Diffusion coefficient of a two-lane exclusion process

Each site of an infinite chain is a rung, with no particle (0), one in the upper (U) or lower (L) lane, or both (2). Strings of adjacent sites change at these rates:
U0 ⇌ 0U: 2 both ways
UL ⇌ 02: 1 both ways
20 ⇌ LU: 1 both ways
2L ⇌ L2: 1/2 both ways
U ⇌ L: 2 forward, 1/3 back
In equilibrium the sites are independent, and 0, U, L, 2 have probabilities 1/4, 1/12, 1/2, 1/6. Particles are conserved, so there is no gap: if nothing else is conserved, hydrodynamics predicts that a wave of small wave number k relaxes at the rate Dk². Bound the Green–Kubo coefficient D.

Bounds are rounded outwards (lower ones down, upper ones up). Percentages come from the printed bounds, and the one after “at least” is rounded down.

The density is 11/12, and the particle number's variance per site is χ = 59/144. By the Varadhan–Spohn formula, Dχ is the infimum of ΣPc(d + δG)². The sum is over the forward moves, of probability P, rate c and particle displacement d, and δG is the change in any weighted count G of local patterns. G = 0 gives Dχ ≤ (1/48)(2) + (1/24) + (1/24) + (1/12)(1/2) = 1/6, so D ≤ 24/59.

Upper bounds. Let N count a pattern, with * for any site. Scaling one count optimally removes b²/A, where b = ΣPc·d·δG and A = ΣPc·δG². For G = N(2L) − N(L2), the flux Pc splits by (d, δG), apart from (0, 0), as (0, −1): 5/216, (0, 1): 5/216, (1, −2): 1/216, (1, −1): 1/54, (1, 0): 19/216, (1, 1): 1/18. The distinct gains from a pattern of up to 2 sites that contains no 0, alone or less its mirror image:
G | b | A | D ≤
N(UL) | 1/144 | 17/96 | 0.4062
N(U2) | 1/144 | 41/864 | 0.4043
N(L2) | −1/72 | 11/144 | 0.4007
N(LU) − N(UL) | −1/72 | 37/192 | 0.4044
N(2U) − N(U2) | −1/72 | 17/192 | 0.4015
N(2L) − N(L2) | 1/36 | 5/36 | 0.3933
Together, N(2L) − N(L2), N(LU) − N(UL) and N(2U) − N(U2) have A = [[240,120,−112], [120,333,−85], [−112,−85,153]]/1728 and b = (1/36, −1/72, −1/72). The weights −A⁻¹b = (−0.260, 0.183, 0.0686) remove b·A⁻¹b, and give D ≤ 0.3807.

Lower bounds. Take other reversible rates a, of either sign, on the same moves, such that forward minus backward rates in a window equal h(window less its last site) − h(window less its first). Then ΣPa·δG = 0 for every G, and Cauchy–Schwarz gives Dχ ≥ (ΣPad)²/Σ(Pa²/c).
With each rule padded to 2 sites (an odd extra site goes on the right), take a = 1 for U0→0U, 1 for UL→02, 1 for 20→LU, 1 for 2L→L2, and otherwise 0. Then h = [U] + [2], where brackets test a pattern. So Dχ ≥ (3/16)²/(25/96), and D ≥ 0.3294.
With each rule padded to 3 sites (an odd extra site goes on the right), take a = 85 for U00→0U0, 85 for U0U→0UU, 85 for U0L→0UL, 85 for U02→0U2, 43 for UL0→020, 43 for ULU→02U, 43 for ULL→02L, 43 for UL2→022, 43 for 200→LU0, 43 for 20U→LUU, 43 for 20L→LUL, 43 for 202→LU2, 36 for 2L0→L20, 36 for 2LU→L2U, 36 for 2LL→L2L, 36 for 2L2→L22, 36 for 0UU→0LU, 36 for 0UL→0LL, 42 for 0U2→0L2, −36 for UU0→UL0, 6 for UU2→UL2, −36 for LU0→LL0, 6 for LU2→LL2, −42 for 2U0→2L0, −6 for 2UU→2LU, −6 for 2UL→2LL, and otherwise 0. Then h = 85[U*] − 36[UU] − 36[UL] − 42[U2] + 6[LU] + 6[LL] + 7[L2] + 43[2*]. So Dχ ≥ (401/48)²/(44881/96), and D ≥ 0.3643.

Optimizing over all patterns, or all such rates, within a window:
sites | independent choices of a | D ≥ | D ≤ | seconds
2 | 1 | 0.3294 | 0.3807 | <0.01
3 | 3 | 0.3643 | 0.3784 | 0.04
4 | 15 | 0.3713 | 0.3781 | 0.8
5 | 59 | 0.3766 | – | 1

So 0.3766 ≤ D ≤ 0.3781, a width of 0.40% of the upper bound. The uncorrelated estimate G = 0 is too high by at least 7.5%. With the same rates at other densities (a on 4 sites, G on 3):
density | bound from G = 0 | D ≥ | D ≤
67/308 | 0.3108 | 0.2960 | 0.2999
1/2 | 0.3491 | 0.3198 | 0.3267
19/14 | 0.4384 | 0.4172 | 0.4205
129/76 | 0.4377 | 0.4299 | 0.4309